Handy–Bessis bounds for the well 2x⁴ + 0.1x

A particle on the whole line has H = p² + V, with V = 2x⁴ + 0.1x and ħ = 2m = 1. Bound the lowest level, E₀.

Bounds, including derived ones, are rounded outwards (lower ones down, upper ones up). Widths come from the printed numbers.

The lowest state has no node, so μₜ = ∫xᵗψ dx are the moments of a positive measure. For a test function h, (H − E)h = R with
  R = −h″ + (2x⁴ + 0.1x − E)h.
At E = E₀, ∫Rψ dx = 0. Taking h = xᵗ gives
  2μₜ₊₄ + 0.1μₜ₊₁ − Eμₜ − t(t − 1)μₜ₋₂ = 0
With μ₀ = 1, in terms of E, μ₁, μ₂ and μ₃,
  μ₄ = 0.5E − 0.05μ₁
  μ₅ = 0.5Eμ₁ − 0.05μ₂
  μ₆ = 1 + 0.5Eμ₂ − 0.05μ₃
  μ₇ = (−10E + 1201μ₁ + 200Eμ₃)/400

Their Hankel matrix must be positive. For instance,
  μ₂μ₄ − μ₃² = 0.5Eμ₂ − 0.05μ₁μ₂ − μ₃² ≥ 0
  μ₄μ₆ − μ₅² = (200E − 20μ₁ + 100E²μ₂ − 10Eμ₃ − 100E²μ₁² + 10Eμ₁μ₂ + μ₁μ₃ − μ₂²)/400 ≥ 0
Where that fails, some h has R > 0, which the integral above forbids at E₀. At E = 1,
  h = x⁴ − 6x² + 10.8
  h″ = 12x² − 12
  R = 2x⁸ − 12x⁶ + 0.1x⁵ + 20.6x⁴ − 0.6x³ − 6x² + 1.08x + 1.2
R is positive, with minimum 0.30 at x ≈ −0.446. As h > 0 too, the local energy E + R/h exceeds E, and E₀ > 1 (Barta).
At E = 1.54,
  h = x⁶ − 12x⁴ + 49x² − 64
  h″ = 30x⁴ − 144x² + 98
  R = 2x¹⁰ − 24x⁸ + 0.1x⁷ + 96.46x⁶ − 1.2x⁵ − 139.52x⁴ + 4.9x³ + 68.54x² − 6.4x + 0.56
R is positive, with minimum 0.41 at x ≈ 0.0469. Here h changes sign at x ≈ ±1.62. Kept only where h < 0, so that hR < 0, the test function is a trial state of energy below E, so E₀ < 1.54.
The table has the best bounds found as more moments are used, each with an exactly checked h. Diagonalization guides the search for E. The interval's width is relative to the first excitation energy, E₁ − E₀ ≈ 3.45.

moments up to | matrix size | E₀ | width | seconds
x⁴ | 3 | ≥ −0.1 | — | 0.02
x⁶ | 4 | ≥ −0.1 | — | 0.02
x⁸ | 5 | ≥ 1.13 | — | 0.03
x¹⁰ | 6 | [1.14, 1.49] | 0.10 | 0.04
x¹² | 7 | [1.17, 1.45] | 0.081 | 0.04
x¹⁴ | 8 | [1.295, 1.45] | 0.045 | 0.05
x¹⁶ | 9 | [1.295, 1.344] | 0.014 | 0.04
x²⁰ | 11 | [1.3334, 1.3373] | 0.0011 | 0.07
x²⁴ | 13 | [1.33495, 1.3359] | 2.8×10⁻⁴ | 0.09
x²⁸ | 15 | [1.335122, 1.335165] | 1.2×10⁻⁵ | 0.1
x³² | 17 | [1.335131, 1.3351452] | 4.1×10⁻⁶ | 0.2
x⁴⁰ | 21 | [1.33514179, 1.33514197] | 5.2×10⁻⁸ | 0.3

Any positive factor may multiply both the measure and the test function, which changes the recursion. With moments up to x¹⁰, and factors scaled to the diagonalized state's size:

factor | E₀ | width
exp(−0.4x²) | [1.26, 1.60] | 0.099
exp(−x²) | [1.27, 1.360] | 0.026
exp(−2x²) | [1.313, 1.53] | 0.063

With the factor exp(−x²),
  R = −h″ + 4xh′ + (2x⁴ − 4x² + 0.1x + 2 − E)h
  2μₜ₊₄ − 4μₜ₊₂ + 0.1μₜ₊₁ + [2(2t + 1) − E]μₜ − t(t − 1)μₜ₋₂ = 0
At E = 1.25,
  h = x⁶ − 10x⁴ + 30x² − 3x + 81
  h′ = 6x⁵ − 40x³ + 60x − 3
  h″ = 30x⁴ − 120x² + 60
  R = 2x¹⁰ − 24x⁸ + 0.1x⁷ + 124.75x⁶ − 7x⁵ − 155.5x⁴ + 15x³ + 58.2x² − 6.15x + 0.75
R is positive, with minimum 0.59 at x ≈ 0.0525. Also h > 0, so E₀ > 1.25.
At E = 1.4,
  h = x⁴ − 2.4x² + 0.2x − 7.4
  h′ = 4x³ − 4.8x + 0.2
  h″ = 12x² − 4.8
  R = 2x⁸ − 8.8x⁶ + 0.5x⁵ + 11.4x⁴ − 1.04x³ − 3.02x² + 0.18x + 0.36
R is positive, with minimum 0.12 at x ≈ −0.378. Here h changes sign at x ≈ −2.06 and 2.03, so E₀ < 1.4.

moments up to | E₀ with this factor | width | seconds
x⁴ | ≥ −0.2 | — | 0.01
x⁶ | [1.12, 2.4] | 0.37 | 0.02
x⁸ | [1.12, 1.378] | 0.075 | 0.02
x¹⁰ | [1.27, 1.360] | 0.026 | 0.03
x¹² | [1.3332, 1.360] | 0.0078 | 0.03
x¹⁴ | [1.3333, 1.3371] | 0.0011 | 0.04
x¹⁶ | [1.3337, 1.33549] | 5.2×10⁻⁴ | 0.05
x²⁰ | [1.335116, 1.335188] | 2.1×10⁻⁵ | 0.07
x²⁴ | [1.3351411, 1.3351463] | 1.5×10⁻⁶ | 0.09
x²⁸ | [1.33514141, 1.33514191] | 1.4×10⁻⁷ | 0.1

Together, these bounds put E₀ in [1.33514179, 1.33514191].

Perturbation theory about the oscillator 4x², whose lowest state is exp(−x²), multiplies that state by 1 + h₁ + h₂ + …, with
  h₁ = (−2x + 25x² − 10x⁴)/80
  h₂ = (−180x + 762x² − 220x³ + 1125x⁴ + 120x⁵ − 1100x⁶ + 300x⁸)/38400
Its partial sums, of the terms as rounded, compare with the best bounds on E₀ as follows.

order | energy term | sum | (sum − nearer bound)/(E₁ − E₀)
0 and 1 | 1.375 | 1.375000 | 0.012
2 | −127/3200 ≈ −0.039688 | 1.335312 | 4.9×10⁻⁵
3 | 117/51200 ≈ 0.002285 | 1.337597 | 7.1×10⁻⁴
4 | ≈ −0.006200 | 1.331397 | −0.0011
5 | ≈ 0.010805 | 1.342202 | 0.0020
6 | ≈ −0.022869 | 1.319333 | −0.0046

Let E* be the lowest level for V = 2x⁴ + 0.05x. With test functions exp(−x²) h,
  R = −h″ + 4xh′ + (2x⁴ − 4x² + 0.05x + 2 − E)h
  2μₜ₊₄ − 4μₜ₊₂ + 0.05μₜ₊₁ + [2(2t + 1) − E]μₜ − t(t − 1)μₜ₋₂ = 0
  μ₄ = −1 + 0.5E − 0.025μ₁ + 2μ₂
  μ₅ = −3μ₁ + 0.5Eμ₁ − 0.025μ₂ + 2μ₃
  μ₆ = −1 + E − 0.05μ₁ − μ₂ + 0.5Eμ₂ − 0.025μ₃
At E = 1.25,
  h = x⁶ − 20x⁴ + 90x² − 4x + 243
  h′ = 6x⁵ − 80x³ + 180x − 4
  h″ = 30x⁴ − 240x² + 180
  R = 2x¹⁰ − 44x⁸ + 0.05x⁷ + 284.75x⁶ − 9x⁵ − 239x⁴ + 20.5x³ + 55.3x² − 6.85x + 2.25
R is positive, with minimum 2.0 at x ≈ 0.0618. Also h > 0, so E* > 1.25.
At E = 1.4,
  h = x⁴ − 2.4x² + 0.1x − 7.4
  h′ = 4x³ − 4.8x + 0.1
  h″ = 12x² − 4.8
  R = 2x⁸ − 8.8x⁶ + 0.25x⁵ + 11.4x⁴ − 0.52x³ − 3.035x² + 0.09x + 0.36
R is positive, with minimum 0.13 at x ≈ −0.390. Here h changes sign at x ≈ −2.05 and 2.03, so E* < 1.4.
Moments up to x²⁸ put E* in [1.33576441, 1.33576490], and E* − E₀ in [0.00062250, 0.00062311].